Temple and Lehmann bounds for a Coulomb-plus-logarithmic potential for bottomonium in the s wave

In the continuum in three dimensions, H = −0.2∇² + V(r), in GeV and GeV⁻¹, for two quarks of mass 5, with V(r) = −0.1/r + 0.6 ln r. Bound the lowest level E with ℓ = 0, using N-term polynomials in r times r e^(−1.25r) or in r² times r e^(−0.6r²) as reduced radial functions. Errors are relative to the kinetic energy.

Bounds are rounded outwards (lower ones down, upper ones up), and Temple's parameter ρ is rounded down. Errors and the gap come from the printed numbers.

Temple's bound, E ≥ ⟨H⟩ − σ²/(ρ − ⟨H⟩) with σ² = ⟨H²⟩ − ⟨H⟩², follows from (H − E)(H − ρ) ≥ 0. It needs a ρ above ⟨H⟩ and no higher than the rest of this sector's spectrum. Interval arithmetic shows V ≥ 0.8642 − 1.032/r. That Coulomb potential, a constant plus 0.2[−b/r] with b = 5.16, adds 0.2[−b²/(2n + 2)²] to that constant for n nodes. It therefore has its second level at 0.8642 + 0.2[−(5.16/4)²] ≈ 0.5314, so take ρ = 0.53. For reference, node counting gives 0.170864077 < E < 0.170864078, with a kinetic energy near 0.367. The tables give the N-term Ritz upper bound, that state's variance and Temple bound, and Lehmann's lower bound. Brackets give errors from the middle of the node count's interval.

For u = r e^(−1.25r), Hu/u = 0.4/r − 0.3125 + 0.6 ln r. ⟨1/r⟩ = 5/4 = 1.25 and ⟨ln r⟩ ≈ 0.00649360, so ⟨H⟩ ≈ 0.191396. The square is 0.16/r² − 0.25/r + 0.09765625 + 0.36 ln²(r) + 0.48 ln(r)/r − 0.375 ln r, so ⟨H²⟩ ≈ 0.50000 − 0.31250 + 0.09766 + 0.14219 − 0.29610 − 0.00244 ≈ 0.12881 and σ² ≈ 0.09218. Temple subtracts 0.09218/0.3386 ≈ 0.2722.
With u normalized and ru added, the matrices of 1, H and H² are S ≈ [[1, 1.2], [1.2, 1.92]], H ≈ [[0.191396, 0.269675], [0.269675, 0.759481]] and G ≈ [[0.128809, −0.0101178], [−0.0101178, 0.578567]]. From the unrounded entries, Ritz's equation is λ² − 0.999459λ + 0.151327 ≈ 0. Lehmann's bound, the best Temple bound in the span, is the root below ρ of det(G − ρH − λ(H − ρS)), here λ² − 3.82109λ + 0.397596 ≈ 0.
N | Ritz | its σ² | its Temple bound | Lehmann
1 | 0.192 (5.8%) | 0.0922 | −0.081 (69%) | −0.081 (69%)
2 | 0.187 (4.4%) | 0.1509 | −0.253 (115%) | 0.107 (17%)
3 | 0.1768 (1.6%) | 0.0504 | 0.034 (37%) | 0.150 (5.7%)
4 | 0.17171 (0.23%) | 0.00730 | 0.151 (5.4%) | 0.1667 (1.1%)
6 | 0.1708658 (0.00047%) | 0.0000763 | 0.17065 (0.058%) | 0.17069 (0.047%)
8 | 0.17086473 (0.00018%) | 0.000123 | 0.17052 (0.094%) | 0.17070 (0.045%)
At N = 8 (0.2 s), the Ritz state's innermost 1% of probability carries 98% of σ², and its outermost 1% carries under 1%. The node count's ρ = 0.716 would take Lehmann's bound to 0.170801 (0.017%).

For u = r e^(−0.6r²), Hu/u = −0.1/r + 0.72 − 0.288r² + 0.6 ln r. ⟨1/r⟩ = 0.4√30/√π ≈ 1.23608, ⟨r²⟩ = 5/4 = 1.25 and ⟨ln r⟩ ≈ −0.0729158, so ⟨H⟩ ≈ 0.192643. The square is 0.01/r² − 0.144/r + 0.5184 + 0.0576r − 0.41472r² + 0.082944r⁴ + 0.36 ln²(r) − 0.12 ln(r)/r + 0.864 ln r − 0.3456r² ln r, so ⟨H²⟩ ≈ 0.02400 − 0.17800 + 0.51840 + 0.05933 − 0.51840 + 0.21600 + 0.08605 + 0.05633 − 0.06300 − 0.11250 ≈ 0.08821 and σ² ≈ 0.05110. Temple subtracts 0.05110/0.3374 ≈ 0.1515.
Adding r²u gives S ≈ [[1, 1.25], [1.25, 2.60417]], H ≈ [[0.192643, 0.242307], [0.242307, 1.23522]] and G ≈ [[0.088214, 0.0976967], [0.0976967, 1.05733]]. From the unrounded entries, Ritz's equation is λ² − 1.08589λ + 0.172075 ≈ 0. Lehmann's is λ² − 1.25066λ + 0.0511997 ≈ 0.
N | Ritz | its σ² | its Temple bound | Lehmann
1 | 0.193 (6.0%) | 0.0511 | 0.041 (35%) | 0.041 (35%)
2 | 0.1927 (5.9%) | 0.0512 | 0.040 (36%) | 0.042 (35%)
3 | 0.1765 (1.5%) | 0.0305 | 0.090 (22%) | 0.102 (19%)
4 | 0.1757 (1.3%) | 0.0284 | 0.095 (21%) | 0.104 (18%)
6 | 0.1729 (0.55%) | 0.0203 | 0.116 (15%) | 0.122 (13%)
8 | 0.1720 (0.31%) | 0.0160 | 0.127 (12%) | 0.131 (11%)
At N = 8 (0.8 s), the Ritz state's innermost 1% of probability carries 70% of σ², and its outermost 1% carries 2%.

With ρ = 0.53, the tables give at best 0.17070 ≤ E ≤ 0.17086473, a gap of 0.045%.